The Lipkin–Meshkov–Glick model with 100 fermions: bounds from sums of squares

100 fermions occupy two 100-fold levels a distance 100 apart, in the multiplet of largest quasi-spin. They have the pair-scattering term −(S₊² + S₋²)/2 and a one-body mixing −25 S_x. On the 101 states of S = 50, with [S_x, S_y] = iS_z,
H = −S_x² + S_y² − 25 S_x + 100 S_z.
Bound the lowest eigenvalue E.

Bounds are rounded outwards (lower ones down, upper ones up). Gaps and percentages come from the printed numbers, unless stated otherwise.

A coherent state along the unit vector n has ⟨S_x²⟩ = 2475 n_x² + 25, so ⟨H⟩ = −2475 n_x² + 2475 n_y² − 1250 n_x + 5000 n_z. At n = (0.68, 0, −√0.5376), E ≤ −5660.50. At the unrounded minimum the curvatures of ⟨H⟩/S are 82.32 and 234.9, so harmonic fluctuations would lower its −5660.530 by (√234.9 − √82.32)²/4, to −5670.306 (uncertified). With m the projection on the unrounded best n, the states m = 49 and 48 lie 159 and 316 above m = 50, and |⟨50|H|48⟩| ≈ 54.2. Mixing m ≥ 48 gives E ≤ −5669.586, m ≥ 46 gives E ≤ −5670.423, m ≥ 42 gives E ≤ −5670.523 and m ≥ 34 gives E ≤ −5670.525.

Berezin–Lieb. H is an integral over coherent-state projectors, which resolve the identity, of a function found by S_x → 51 n_x and S_x² → 51·51.5 n_x² − 25.5. So E is at least that function's minimum on the sphere. The function is −2626.5 n_x² + 2626.5 n_y² − 1275 n_x + 5100 n_z. Adding 3545.775 (n² − 1) and completing squares, E ≥ −3545.775 − 637.5²/919.275 − 2550²/3545.775 ≥ −5821.75.

Real squares. Adding 1.36 times the Casimir S_x² + S_y² + S_z² = 2550 gives H + 3468 = 0.36 S_x² + 2.36 S_y² + 1.36 S_z² − 25 S_x + 100 S_z. Completing each square, E ≥ −3468 − 12.5²/0.36 − 50²/1.36 ≥ −5740.27. Equality would need the sharp values S_x ≈ 34.7, S_y = 0 and S_z ≈ −36.8, against ΔS_x ΔS_y ≥ |⟨S_z⟩|/2 ≈ 18.4.

Complex squares are positive too, and bring in the commutators:
A = 0.348 S_x − 0.44 iS_y − 11.723, A†A = 0.121104 S_x² + 0.1936 S_y² − 8.159208 S_x + 0.15312 S_z + 137.428729,
B = 1.348 S_z − 1.554 iS_y + 49.78, B†B = 2.414916 S_y² + 1.817104 S_z² − 2.094792 S_x + 134.20688 S_z + 2478.0484.
With 1.348 times the Casimir,
H + 3437.4 = 0.348 S_x² + 2.348 S_y² + 1.348 S_z² − 25 S_x + 100 S_z = A†A/0.348 + B†B/1.348 + r S_y² − 11.723²/0.348 − 49.78²/1.348,
where r = 2.348 − 0.44²/0.348 − 1.554²/1.348 ≈ 0.00020 > 0. So E ≥ −3437.4 − 11.723²/0.348 − 49.78²/1.348 ≥ −5670.625.

Diagonalization gives E ≤ −5670.52549, which is about 10.0 below the best coherent state's −5660.530. Gaps are shares of that 10.0. The ground state's unrounded moments give ⟨A†A/0.348⟩ ≈ 0.071, ⟨B†B/1.348⟩ ≈ 0.026 and ⟨r S_y²⟩ ≈ 0.0029. The harmonic estimate is too high by 2.2%. The best sums of squares of polynomials of degree d in the spin give these bounds, beside the (uncertified) moments of their dual solutions. Each row has its own certificate, which isn't printed, so d = 1 can beat the rounded squares above.
d | operators | E ≥ | gap | ⟨S_x²⟩ | ⟨S_y²⟩ | ⟨S_z²⟩ | ⟨S_x⟩ | ⟨S_z⟩ | time
1 | 4 | −5670.62010 | 0.95% | 1153.71 | 14.59 | 1381.70 | 33.62 | −36.91 | 20 ms
2 | 9 | −5670.52551 | 0.00020% | 1153.95 | 14.67 | 1381.38 | 33.62 | −36.91 | 60 ms
exact | – | −5670.52550 | – | 1153.95 | 14.67 | 1381.38 | 33.62 | −36.91 | –

For other spins, with the linear terms multiplied by S/50, the energy, that scale and each method's gap are below. The row S = 50 uses the figures above, and the others unrounded ones.
S | E ≤ | scale | Berezin–Lieb | real squares | d = 1 | d = 2
25/2 | −354.31 | 2.64 | 1467% | 650% | 4.2% | ≤0.01%
25 | −1417.37 | 5.09 | 1497% | 682% | 2.0% | ≤0.01%
50 | −5670.52 | 10.0 | 1512% | 697% | 0.95% | 0.00020%
100 | −22684.93 | 19.8 | 1521% | 706% | 0.47% | ≤0.01%